Moment hierarchy for the transverse-field Ising antiferromagnet on the diamond-decorated simple cubic lattice, J = (1, 1), h = 1

Spins 1/2 with Pauli matrices X, Y, Z sit on the infinite simple cubic lattice with every bond replaced by a bonded pair of sites, each joined to both its ends. Its 3D cell has seven sites (A, B1 to B6), and B1(0,1,0) is B1 shifted by (0,1,0) cells. Each cell's 15 bonds form two symmetry classes:
class 1, J₁ = 1: A–B1, A–B1(0,1,0), A–B2, A–B2(0,1,0), A–B3, A–B3(−1,0,0), A–B4, A–B4(−1,0,0), A–B5, A–B5(0,0,1), A–B6, A–B6(0,0,1) (making a connected net)
class 2, J₂ = 1: B1–B2, B3–B4, B5–B6 (making dimers)
H = Σ J ZᵢZⱼ − h Σ Xᵢ counts each bond once, with h = 1. Bound the ground-state energy per site, e.

Bounds and proved ranges are rounded outwards (lower ends down, upper ends up). Gaps and percentages come from the printed numbers.

Let z₁, z₂ be the means of ⟨ZZ⟩ over each class and x(A), x(B) those of ⟨X⟩ over each letter's sites. Then e = (12/7)z₁ + (3/7)z₂ − (1/7)x(A) − (6/7)x(B). Squares give a first bound. Products are symmetrized, so that anticommuting strings cancel, and a string outside H is bounded by ±1.
Call A site 0 and B1, B2, B3, B4, B5, B6, B1(0,1,0), B2(0,1,0), B3(−1,0,0), B4(−1,0,0), B5(0,0,1), B6(0,0,1) sites 1 to 12, with T₁ = Z₀Z₁+Z₀Z₂+Z₀Z₃+Z₀Z₄+Z₀Z₅+Z₀Z₆+Z₀Z₇+Z₀Z₈+Z₀Z₉+Z₀Z₁₀+Z₀Z₁₁+Z₀Z₁₂ and T₂ = X₀. For V = −1.4 − 0.1 T₁ + T₂,
  0 ≤ V² = 1.96 + 0.28 T₁ − 2.8 T₂ + 0.01 T₁² − 0.2 T₁T₂ + T₂².
On average T₁ = 12z₁, T₂ = x(A), T₁² ≤ 132 + 12z₂, T₁T₂ = 0 and T₂² = 1, so 3.36 z₁ + 0.12 z₂ − 2.8 x(A) ≥ −4.28.
Call B1 site 0 and A, A(0,−1,0), B2 sites 1 to 3, with T₁ = Z₀Z₁+Z₀Z₂, T₂ = Z₀Z₃ and T₃ = X₀. For V = −1.5 − 0.7 T₁ − 0.5 T₂ + T₃,
  0 ≤ V² = 2.25 + 2.1 T₁ + 1.5 T₂ − 3T₃ + 0.49 T₁² + 0.7 T₁T₂ − 1.4 T₁T₃ + 0.25 T₂² − T₂T₃ + T₃².
On average T₁ = 2z₁, T₂ = z₂, T₃ = x(B), T₁² ≤ 4, T₁T₂ = 2z₁, T₁T₃ = 0, T₂² = 1, T₂T₃ = 0 and T₃² = 1, so 5.6 z₁ + 1.5 z₂ − 3x(B) ≥ −5.46.
Multiplying by 0.03925 and 0.2826 and adding gives e ≥ −1.71099 + R, with the remainder R = −0.00016 z₁ − 0.00004 z₂ − 0.03296 x(A) − 0.00935 x(B) (rounded away from zero). Since z₁ ≤ 1, z₂ ≤ 1, x(A) ≤ 1 and x(B) ≤ 1, R ≥ −0.04251. So e ≥ −1.7535.

Any state bounds e from above. These repeat a unit along the given cell vectors, perhaps with commuting or disjoint gates on top, so that interval arithmetic can evaluate them on the infinite lattice.
optimized unit | repeated by | e ≤
seven unentangled spins | (1,0,0) (0,1,0) (0,0,1) | −1.6205
seven spins with 15 commuting gates exp(−iθSᶻSᶻ), one a bond, in local axes | (1,0,0) (0,1,0) (0,0,1) | −1.6295
one 14-site cluster | (1,1,0) (1,0,1) (0,1,1) | −1.6293
one 14-site cluster joined by two 4-site gates | (1,0,0) (0,1,0) (0,0,2) | −1.6295

The matrix ⟨P†Q⟩ over any list of operators is positive semidefinite in every state. A ground state averaged over symmetries keeps its energy, so entries can be equated under translations and 96 point operations, and many vanish or coincide by spin symmetries and time reversal. Optimizing over the remaining entries, or moments, is a semidefinite program, whose dual certificate is verified in interval arithmetic. Lists are centred on A and B1, with 1 included, and reach is the sum of an operator's sites' distances from the centre, in bonds. For example, with A, B1, B2, B3 as sites 0 to 3, the matrix's real part includes
P \ Q | Z₀ | Z₁ | Z₂ | Z₃ | iY₀
Z₀ | 1 | z₁ | z₁ | z₁ | x(A)
Z₁ | z₁ | 1 | z₂ | ⟨Z₁Z₃⟩ | 0
Z₂ | z₁ | z₂ | 1 | ⟨Z₂Z₃⟩ | 0
Z₃ | z₁ | ⟨Z₁Z₃⟩ | ⟨Z₂Z₃⟩ | 1 | 0
iY₀ | x(A) | 0 | 0 | 0 | 1

rung | operators added (how many at each centre) | moments | e ≥ | relative gap to −1.6295 | uncertified z₁, z₂, x(A), x(B) | seconds
1 | X, Y, Z to reach 1 (39+12); H's own bond strings to reach 1 (12+3) | 30 | −1.6674 | 2.3% | −0.70, 0.35, 0.32, 0.67 | <0.1
2 | X, Y, Z to reach 3 (237+102); H's own bond strings to reach 4 (30+35) | 237 | −1.6517 | 1.4% | −0.72, 0.44, 0.22, 0.67 | 0.5
3 | other Pauli strings on bonds to reach 4 (240+280) | 1115 | −1.6301 | 0.037% | −0.74, 0.52, 0.12, 0.65 | 4
4 | X, Y, Z to reach 4 (291+378); H's own bond strings to reach 8 (180+201) | 1982 | −1.6300 | 0.031% | −0.74, 0.52, 0.12, 0.65 | 24

Starting from rung 3's −1.6301, each group of operators is either dropped or extended by one shell, and the extensions' gains were used to choose rung 4:
operators | e ≥ if dropped | next reach (how many) | moments | e ≥ if extended
X, Y, Z | −1.6304 | 4 (291+378) | 1509 | −1.6300
H's own bond strings | −1.6302 | 5 (90+55) | 1242 | −1.6301
other Pauli strings on bonds | −1.6517 | not run | – | –

Rung 4 raises the −1.7535 worked out above to −1.6300, with a separate certificate that isn't printed. So −1.6300 ≤ e ≤ −1.6295. Diagonalizing 14 sites with periods (1,1,0) (1,0,1) (0,1,1) gives an uncertified −1.6297. Minimizing and maximizing a mean under rung 3 and e ≤ −1.6295 bounds it too.
symmetry-averaged mean | rung 4, uncertified | best trial state | proved range
z₁ | −0.745 | −0.746 | −0.763 to −0.726
z₂ | 0.524 | 0.527 | 0.490 to 0.557
x(A) | 0.123 | 0.116 | not run
x(B) | 0.654 | 0.653 | 0.634 to 0.674
ZZ on A–A(1,0,0) (2 steps) | 0.983 | not run | 0.973 to 0.991
ZZ on A–B1(1,0,0) (3 steps) | −0.743 | not run | −0.762 to −0.724
ZZ on A–B1(0,−1,0) (3 steps) | −0.743 | not run | −0.762 to −0.723
ZZ on A–A(1,1,0) (4 steps) | 0.983 | not run | not run
ZZ on A–A(2,0,0) (4 steps) | 0.983 | not run | not run

At other values of h, rung 3 and a state with commuting gates, its repeating unit and angles chosen afresh for each row, give these bounds, beside the rung's uncertified means:
h | e ≥ | e ≤ | relative gap | z₁ | z₂ | x(A) | x(B) | ZZ on A–A(1,0,0)
0.25 | −1.3123 | −1.3122 | 0.0076% | −0.97 | 0.94 | 0.02 | 0.24 | 1.00
0.5 | −1.3862 | −1.3861 | 0.0072% | −0.90 | 0.81 | 0.05 | 0.43 | 1.00
0.75 | −1.4956 | −1.4953 | 0.020% | −0.82 | 0.66 | 0.08 | 0.56 | 0.99
1.25 | −1.7830 | −1.7817 | 0.073% | −0.67 | 0.41 | 0.18 | 0.72 | 0.97
1.5 | −1.9503 | −1.9478 | 0.13% | −0.61 | 0.32 | 0.24 | 0.77 | 0.94
2 | −2.3193 | −2.3127 | 0.29% | −0.49 | 0.18 | 0.38 | 0.84 | 0.83